Three charges: a lower bound from the local energy, built term by term

Particles 1, 2 and 3 move with masses 1, 2 and 0.5 and charges −1, −1 and 4, and their centre of mass is at rest. The distances of 1 and 2 from 3 are a and b, and from each other u. Throughout, ∇² stands for Σ∇ᵢ²/mᵢ and ∇f·∇g for Σ∇ᵢf·∇ᵢg/mᵢ, summed over the moving particles. E is the ground-state energy. In units with ħ = 1, in which the Coulomb energy of unit charges at unit distance is 1,
  H = −∇²/2 + V, with V = −4/a − 4/b + 1/u.
A large variational calculation gives E ≈ −5.51648 (computed), and the continuum starts at −3.2. The task is to prove a lower bound without a basis set.

The configurations are |a − b| ≤ u ≤ a + b. The cosines of the triangle's angles at 1, 2 and 3 are c₁ = (a² + u² − b²)/(2au), c₂ = (b² + u² − a²)/(2bu) and c = (a² + b² − u²)/(2ab). The lowest state is unique and has no nodes, so it is a function of a, b and u. With Δ = ∇²,
  |∇a|² = 3, |∇b|² = 5/2, |∇u|² = 3/2, ∇a·∇b = 2c, ∇a·∇u = c₁, ∇b·∇u = c₂/2, Δa = 6/a, Δb = 5/b, Δu = 3/u.

The local energy of φ = exp(−S) is
  W = Hφ/φ = V + ΔS/2 − |∇S|²/2.
For any state ψ of this form, integration by parts gives ⟨ψ|H − W|ψ⟩ = ∫|∇ψ − ψ∇φ/φ|²/2 ≥ 0, so E ≥ inf W (Barta's inequality). Here S must be finite inside the region. It may have cusps, but no kink across a surface, which would add a delta function to W. W is concave in the coefficients of S, so optimizing them is a convex problem with one constraint for each configuration, and only a few constraints are active. Adding a multiple of f to S changes W at the rate Δf/2 − ∇S·∇f. It can raise the best bound by at most its coefficient times the sum of these rates, weighted by the active constraints' Lagrange multipliers. Limits are for ε → 0⁺. Where W diverges, the constraint is that its leading coefficient is not negative, and the rates are those of that coefficient. The rates use the printed coefficients. Multipliers and optimized values are only computed. The multipliers add up to 1, apart from those where W diverges, and negligible ones are left out. “Proved” means that W ≥ the bound, with its denominators cleared, was verified rigorously for all configurations by Bernstein subdivision. Proved bounds are rounded down, and the gaps and their percentages come from the bounds and E as printed.

Start with S = αa + βb + γu, for which
  W = (3α − 4)/a + (5β − 8)/(2b) + (3γ + 2)/(2u) − 3α²/2 − 5β²/4 − 3γ²/4 − 2αβc − αγc₁ − βγc₂/2.
With γ = 0, β = 1.6 and α = 1.34, E ≥ −10.2 is proved, which leaves a gap of 4.7 to the computed E.
At the optimum, the active constraints are:
  (1) a = 1/ε + 1, b = 1, u = 1/ε (particle 1 far away, in line on the same side of 3): W → −3α²/2 − 2αβ − αγ − 5β²/4 + βγ/2 − 3γ²/4 + 5β/2 − 4, multiplier 0.5
  (2) a = 1, b = 1/ε + 1, u = 1/ε (particle 2 far away, in line on the same side of 3): W → −3α²/2 − 2αβ + αγ − 5β²/4 − βγ/2 − 3γ²/4 + 3α − 4, multiplier 0.5
  (3) a = 1 + ε, b = ε, u = 1 (particle 2 at 3, in line on the same side of 3): εW → 5β/2 − 4, multiplier 2.2
  (4) a = ε, b = 1 + ε, u = 1 (particle 1 at 3, in line on the same side of 3): εW → 3α − 4, multiplier 1.9
Constraint (1) lies on a = 1/ε + ℓ, b = ℓ, u = 1/ε for some ℓ, where
  W → (5β − 8)/(2ℓ) − 3(α + 2β/3 + γ/3)²/2 − 7(β − γ)²/12.

Each new term comes from a scan of simple ones, with constants sized from the variational wave function. Every candidate in turn is added, with all the coefficients roughly optimized, and one is picked by how much of the gap it closes, with a penalty for a long Δf. The other candidates shown are sampled afterwards, favouring those that gain, but leaving out any that beat it or nearly tie. Pairs of the candidates shown are tried too, though some may be skipped. A pair is kept only if it looks clearly better than those tried that include the term picked and have no tiny coefficient. The search also tries dropping a term that it added earlier, or changing any constant in it. These tries are reported only when they are adopted.

Round 1. About 200 candidates are tried for a term δf, including these:
  f = ln(3 + u), Δf = 3/(u(3 + u)) − 3/(2(3 + u)²).
  f = ln(0.5 + u), Δf = 3/(u(0.5 + u)) − 3/(2(0.5 + u)²).
  f = a²/(b + u), Δf = 18/(b + u) − 5a²/(b(b + u)²) − 3a²/(u(b + u)²) − 4a(2c + c₁)/(b + u)² + 2a²(4 + c₂)/(b + u)³.
Two more from the sample are left out, because their weighted sums of rates are unreliable.
With all the coefficients optimized again:
  f | rates at (1), (2), (3), (4) | weighted sum | best δ | bound
  ln(3 + u) | 0, 0, 0, 0 | 0 | no gain (meaning under about 1% of what is left to gain)
  ln(0.5 + u) | 0, 0, 0, 0 | 0 | no gain
  a²/(b + u) | −9.7, 0, −2.5, 0 | −10 | −0.15 | −9.4
Keep a²/(b + u), so that S = αa + βb + γu + δa²/(b + u).
With δ = −0.15, γ = 0.8, β = 1.49 and α = 1.34, E ≥ −9.5 is proved, which leaves a gap of 4.0.
At the optimum, the active constraints are:
  (1) a = 1/ε, b = 1/ε² + 1/ε, u = 1/ε² (both far away, in line on the same side of 3): W → −3α²/2 − 2αβ + αγ − 5β²/4 − βγ/2 − 3γ²/4, multiplier 1
  (2) a = ε, b = 1 + ε, u = 1 (particle 1 at 3, in line on the same side of 3): εW → 3α − 4, multiplier 1.7
  (3) a = ε, b = 0.153ε, u = 1.153ε (both at 3, in line on opposite sides of 3): the coefficient of 1/ε in W, multiplier 0.41

Round 2. About 200 candidates are tried for a term ηf, including these:
  f = bu/(0.5 + b + u)², Δf = 3b/(u(0.5 + b + u)²) + 5u/(b(0.5 + b + u)²) + c₂/(0.5 + b + u)² − 2b(6 + c₂)/(0.5 + b + u)³ − 2u(10 + c₂)/(0.5 + b + u)³ + 6bu(4 + c₂)/(0.5 + b + u)⁴.
  f = b²/(2 + a + u), Δf = 15/(2 + a + u) − 6b²/(a(2 + a + u)²) − 3b²/(u(2 + a + u)²) − 2b(4c + c₂)/(2 + a + u)² + b²(9 + 4c₁)/(2 + a + u)³.
  f = ln(1 + b), Δf = 5/(b(1 + b)) − 5/(2(1 + b)²).
  f = ln(3 + u).
One more from the sample is left out, because its weighted sum of rates is unreliable.
With all the coefficients optimized again:
  f | rates at (1), (2), (3) | weighted sum | best η | bound
  bu/(0.5 + b + u)² | 0, 0, 0 | 0 | no gain
  b²/(2 + a + u) | −6.8, −0.33, 0 | −7.4 | −0.47 | −8.3
  ln(1 + b) | 0, 0, 16 | 6.6 | 0.72 | −6.9
  ln(3 + u) | 0, 0, 0.43 | 0.18 | 4.9 | −8.7
Keep ln(1 + b), so that S = αa + βb + γu + δa²/(b + u) + η ln(1 + b).
With η = 0.7, δ = −0.43, γ = 0.8, β = 0.9 and α = 1.44, E ≥ −6.92 is proved, which leaves a gap of 1.4.
At the optimum, the active constraints are:
  (1) a = 0.74, b = 0.42, u = 0.76 (76° apart as seen from 3): multiplier 0.53
  (2) a = 0.3, b = 1.2, u = 0.9 (in line on the same side of 3): multiplier 0.26
  (3) a = 1/ε + 0.7, b = 0.7, u = 1/ε (particle 1 far away, in line on the same side of 3): multiplier 0.21
  (4) a = ε, b = 0.56ε, u = 1.56ε (both at 3, in line on opposite sides of 3): the coefficient of 1/ε in W, multiplier 0.13

Round 3. About 200 candidates are tried for a term ζf, including these:
  f = ln(3 + a), Δf = 6/(a(3 + a)) − 3/(3 + a)².
  f = b²/(1 + a + b + u), Δf = 15/(1 + a + b + u) − 6b²/(a(1 + a + b + u)²) − 3b²/(u(1 + a + b + u)²) − b(15 + 8c + 2c₂)/(1 + a + b + u)² + 2b²(7 + 4c + 2c₁ + c₂)/(1 + a + b + u)³.
  f = ln(3 + a² + b²), Δf = (99 + 13a² + 15b² + 8u²)/(3 + a² + b²)².
  f = a²/(3 + a), Δf = 18/(3 + a) − 18a/(3 + a)² + 6a²/(3 + a)³.
  f = (a − b)/(3 + u), Δf = 6/(a(3 + u)) − 5/(b(3 + u)) − 3(a − b)/(u(3 + u)²) + (c₂ − 2c₁)/(3 + u)² + 3(a − b)/(3 + u)³.
  f = bu/(0.5 + b + u)².
  f = u²/(0.5 + a + b), Δf = 9/(0.5 + a + b) − 6u²/(a(0.5 + a + b)²) − 5u²/(b(0.5 + a + b)²) − 2u(2c₁ + c₂)/(0.5 + a + b)² + u²(11 + 8c)/(0.5 + a + b)³.
With all the coefficients optimized again:
  f | rates at (1), (2), (3), (4) | weighted sum | best ζ | bound
  ln(3 + a) | −0.16, 1.2, 0, 1 | 0.36 | 0.35 | −6.83
  b²/(1 + a + b + u) | 1.0, −3.0, 0, 0 | −0.25 | −0.21 | −6.86
  ln(3 + a² + b²) | 1.4, −0.85, 0, 0 | 0.52 | no gain
  a²/(3 + a) | 0.44, 1.5, −6.5, 0 | −0.74 | −0.12 | −6.84
  (a − b)/(3 + u) | −0.47, 2.3, 0, −0.49 | 0.29 | 0.38 | −6.83
  bu/(0.5 + b + u)² | −0.38, −0.13, 0, 0 | −0.24 | −0.50 | −6.86
  u²/(0.5 + a + b) | 0.45, 2.9, 4.7, 0 | 2.0 | 0.25 | −6.60
Keep u²/(0.5 + a + b), so that S = αa + βb + γu + δa²/(b + u) + η ln(1 + b) + ζu²/(0.5 + a + b).
With ζ = 0.2, η = 0.6, δ = −0.4, γ = 0.44, β = 0.99 and α = 1.54, E ≥ −6.64 is proved, which leaves a gap of 1.1.
At the optimum, the active constraints are:
  (1) a = 1.05, b = 0.52, u = 0.95 (64° apart as seen from 3): multiplier 0.82
  (2) a = 0.63, b = 1.74, u = 1.11 (in line on the same side of 3): multiplier 0.18
  (3) a = ε, b = 1/ε + ε, u = 1/ε (particle 1 at 3, particle 2 far away, in line on the same side of 3): εW → 3α − 3ζ − 4, multiplier 0.46
  (4) a = ε, b = 0.5ε, u = 1.5ε (both at 3, in line on opposite sides of 3): εW → 3α + 5β + γ + 33δ/8 + 5η − 34/3, multiplier 0.14

Round 4. About 200 candidates are tried for a term κf, including these:
  f = (a − b)²/(2 + a + b), Δf = 12(a − b)/(a(2 + a + b)) − 10(a − b)/(b(2 + a + b)) + (11 − 8c)/(2 + a + b) − 6(a − b)²/(a(2 + a + b)²) − 5(a − b)²/(b(2 + a + b)²) − 2(a − b)/(2 + a + b)² + (11 + 8c)(a − b)²/(2 + a + b)³.
  f = (b − u)/(0.5 + b + u), Δf = 5/(b(0.5 + b + u)) − 3/(u(0.5 + b + u)) − 5(b − u)/(b(0.5 + b + u)²) − 3(b − u)/(u(0.5 + b + u)²) − 2/(0.5 + b + u)² + 2(4 + c₂)(b − u)/(0.5 + b + u)³.
  f = ab/(a + b), Δf = (5a⁴ + 4a³b + 4ab³ − 4abu² + 6b⁴)/(ab(a + b)³).
  f = a(b − u)/(5 + b + u).
  f = b(u − a)/(1 + a + u).
With all the coefficients optimized again:
  f | rates at (1), (2), (3), (4) | weighted sum | best κ | bound
  (a − b)²/(2 + a + b) | 0.48, −0.88, −9, 0 | −3.9 | −0.24 | −6.17
  (b − u)/(0.5 + b + u) | −0.21, −1.5, 0, 8 | 0.68 | 0.11 | −6.56
  ab/(a + b) | −0.84, −1.3, 3, 1 | 0.60 | 0.42 | −6.48
  a(b − u)/(5 + b + u) | 0.21, −0.15, 0, 0 | 0.15 | 0.28 | −6.57
  b(u − a)/(1 + a + u) | 0.043, 0.32, −6, 0 | −2.7 | −0.21 | −6.27
Keep (a − b)²/(2 + a + b), so that S = αa + βb + γu + δa²/(b + u) + η ln(1 + b) + ζu²/(0.5 + a + b) + κ(a − b)²/(2 + a + b).
With κ = −0.24, ζ = 0.4, η = 0.55, δ = −0.23, γ = 0.2, β = 1.086 and α = 1.334, E ≥ −6.19 is proved, which leaves a gap of 0.67.
At the optimum, the active constraints are:
  (1) a = 1.13, b = 0.66, u = 0.93 (55° apart as seen from 3): multiplier 0.56
  (2) a = 0.57, b = 0.23, u = 0.8 (in line on opposite sides of 3): multiplier 0.18
  (3) a = 3.3, b = 1.2, u = 2.1 (in line on the same side of 3): multiplier 0.14
  (4) a = 0.5, b = 1.3, u = 0.8 (in line on the same side of 3): multiplier 0.12
  (5) a = ε, b = 0.7 + ε, u = 0.7 (particle 1 at 3, in line on the same side of 3): εW → 3α − 49ζ/48 − 427κ/243 − 4, multiplier 0.34
  (6) a = ε², b = ε + ε², u = ε (both at 3, in line on the same side of 3): ε²W → 3α − 4, multiplier 0.037

Round 5. About 190 candidates are tried for a term νf, including these:
  f = ln(3 + a).
  f = ln(1 + a), Δf = 6/(a(1 + a)) − 3/(1 + a)².
  f = ln(0.5 + a + b), Δf = 6/(a(0.5 + a + b)) + 5/(b(0.5 + a + b)) − (11 + 8c)/(2(0.5 + a + b)²).
  f = (a − b)/(2 + a + b), Δf = 6/(a(2 + a + b)) − 5/(b(2 + a + b)) − 6(a − b)/(a(2 + a + b)²) − 5(a − b)/(b(2 + a + b)²) − 1/(2 + a + b)² + (11 + 8c)(a − b)/(2 + a + b)³.
With all the coefficients optimized again:
  f | rates at (1), (2), (3), (4), (5), (6) | weighted sum | best ν | bound
  ln(3 + a) | −0.64, 1.3, −0.87, −0.057, 1, 1 | 0.12 | 1.4 | −6.11
  ln(1 + a) | −1.4, 2.5, −1.3, −0.51, 3, 3 | 0.55 | 0.41 | −6.06
  ln(0.5 + a + b) | −2.2, 9.8, −1.8, −2.5, 2.5, 6 | 1.1 | 0.15 | −6.08
  (a − b)/(2 + a + b) | −0.18, −1.9, 0.14, 0.71, 1.4, 1.5 | 0.19 | 0.51 | −6.11
Keep ln(1 + a), so that S = αa + βb + γu + δa²/(b + u) + η ln(1 + b) + ζu²/(0.5 + a + b) + κ(a − b)²/(2 + a + b) + ν ln(1 + a).
With ν = 0.4, κ = −0.3, ζ = 0.4, η = 0.4, δ = −0.06, γ = 0.3, β = 1.18 and α = 0.934, E ≥ −6.09 is proved, which leaves a gap of 0.57.
At the optimum, the active constraints are:
  (1) a = 1.37, b = 0.56, u = 0.99 (38° apart as seen from 3): multiplier 0.46
  (2) a = 0.48, b = 1.46, u = 0.98 (in line on the same side of 3): multiplier 0.29
  (3) a = 0.82, b = 0.29, u = 1.11 (in line on opposite sides of 3): multiplier 0.24
  (4) a = 1/ε, b = 1.4, u = 1/ε + 1.4 (particle 1 far away, in line on opposite sides of 3): multiplier 0.01
  (5) a = ε², b = ε + ε², u = ε (both at 3, in line on the same side of 3): ε²W → 3α + 3ν − 4, multiplier 0.16
Constraint (4) lies on a = 1/ε, b = ℓ, u = 1/ε + ℓ for some ℓ, where
  W → (5β − 5δ − 5ζ − 15κ − 8)/(2ℓ) + 5η/(2ℓ(1 + ℓ)) − 5η/(4(1 + ℓ)²) − 3(α − 2β/3 + γ/3 + 7δ/3 + ζ/3 + 3κ − 2η/(3(1 + ℓ)))²/2 − 7(β + γ − 2δ + ζ − 3κ + η/(1 + ℓ))²/12.

Round 6. About 190 candidates are tried for a term τf, including these:
  f = b²/(a + u), Δf = 15/(a + u) − 6b²/(a(a + u)²) − 3b²/(u(a + u)²) − 2b(4c + c₂)/(a + u)² + b²(9 + 4c₁)/(a + u)³.
  f = ln(5 + u²), Δf = 9/(5 + u²) − 6u²/(5 + u²)².
  f = ln(0.3 + b²), Δf = 15/(0.3 + b²) − 10b²/(0.3 + b²)².
  f = ln(0.5 + u).
  f = abu/(3 + a + b + u)³.
  f = u², Δf = 9. It makes ε²W → −3τ² at a = 1, b = 1/ε + 1, u = 1/ε, so τ = 0.
  f = b²/(1 + a + u), Δf = 15/(1 + a + u) − 6b²/(a(1 + a + u)²) − 3b²/(u(1 + a + u)²) − 2b(4c + c₂)/(1 + a + u)² + b²(9 + 4c₁)/(1 + a + u)³.
With all the coefficients optimized again:
  f | rates at (1), (2), (3), (4), (5) | weighted sum | best τ | bound
  b²/(a + u) | 0.87, −10, 3.4, 0, −3 | −2.2 | −0.073 | −6.01
  ln(5 + u²) | 0.22, 0.60, −0.38, 0, 0 | 0.18 | 1.4 | −5.88
  ln(0.3 + b²) | −1.1, −5.6, 13, −4.9, 0 | 0.94 | 0.031 | −6.05
  ln(0.5 + u) | −0.24, 0.54, −1.2, 0, 0 | −0.24 | −0.32 | −6.01
  abu/(3 + a + b + u)³ | −0.014, −0.0086, 0.019, 0, 0 | −0.0044 | −6.1 | −6.05
  b²/(1 + a + u) | 0.58, −5.3, 2.2, 0, 0 | −0.74 | −0.17 | −6.00
Keep ln(5 + u²), so that S = αa + βb + γu + δa²/(b + u) + η ln(1 + b) + ζu²/(0.5 + a + b) + κ(a − b)²/(2 + a + b) + ν ln(1 + a) + τ ln(5 + u²).
With τ = 1.4, ν = 0.5, κ = −0.38, ζ = 0.34, η = 0.4, δ = −0.031, γ = −0.11, β = 1.178 and α = 0.834, E ≥ −5.9 is proved, which leaves a gap of 0.38.

In all, S = 0.834a + 1.178b − 0.11u − 0.031a²/(b + u) + 0.4 ln(1 + b) + 0.34u²/(0.5 + a + b) − 0.38(a − b)²/(2 + a + b) + 0.5 ln(1 + a) + 1.4 ln(5 + u²)
gives E ≥ −5.9. The gap is 8.2% of the first one, and 17% of the binding energy. Optimized, all the terms give −5.88, and leaving out one that was added earlier would give:
  without a²/(b + u): −5.91
  without ln(1 + b): −6.78
  without u²/(0.5 + a + b): −6.36
  without (a − b)²/(2 + a + b): −6.41
  without ln(1 + a): −6.14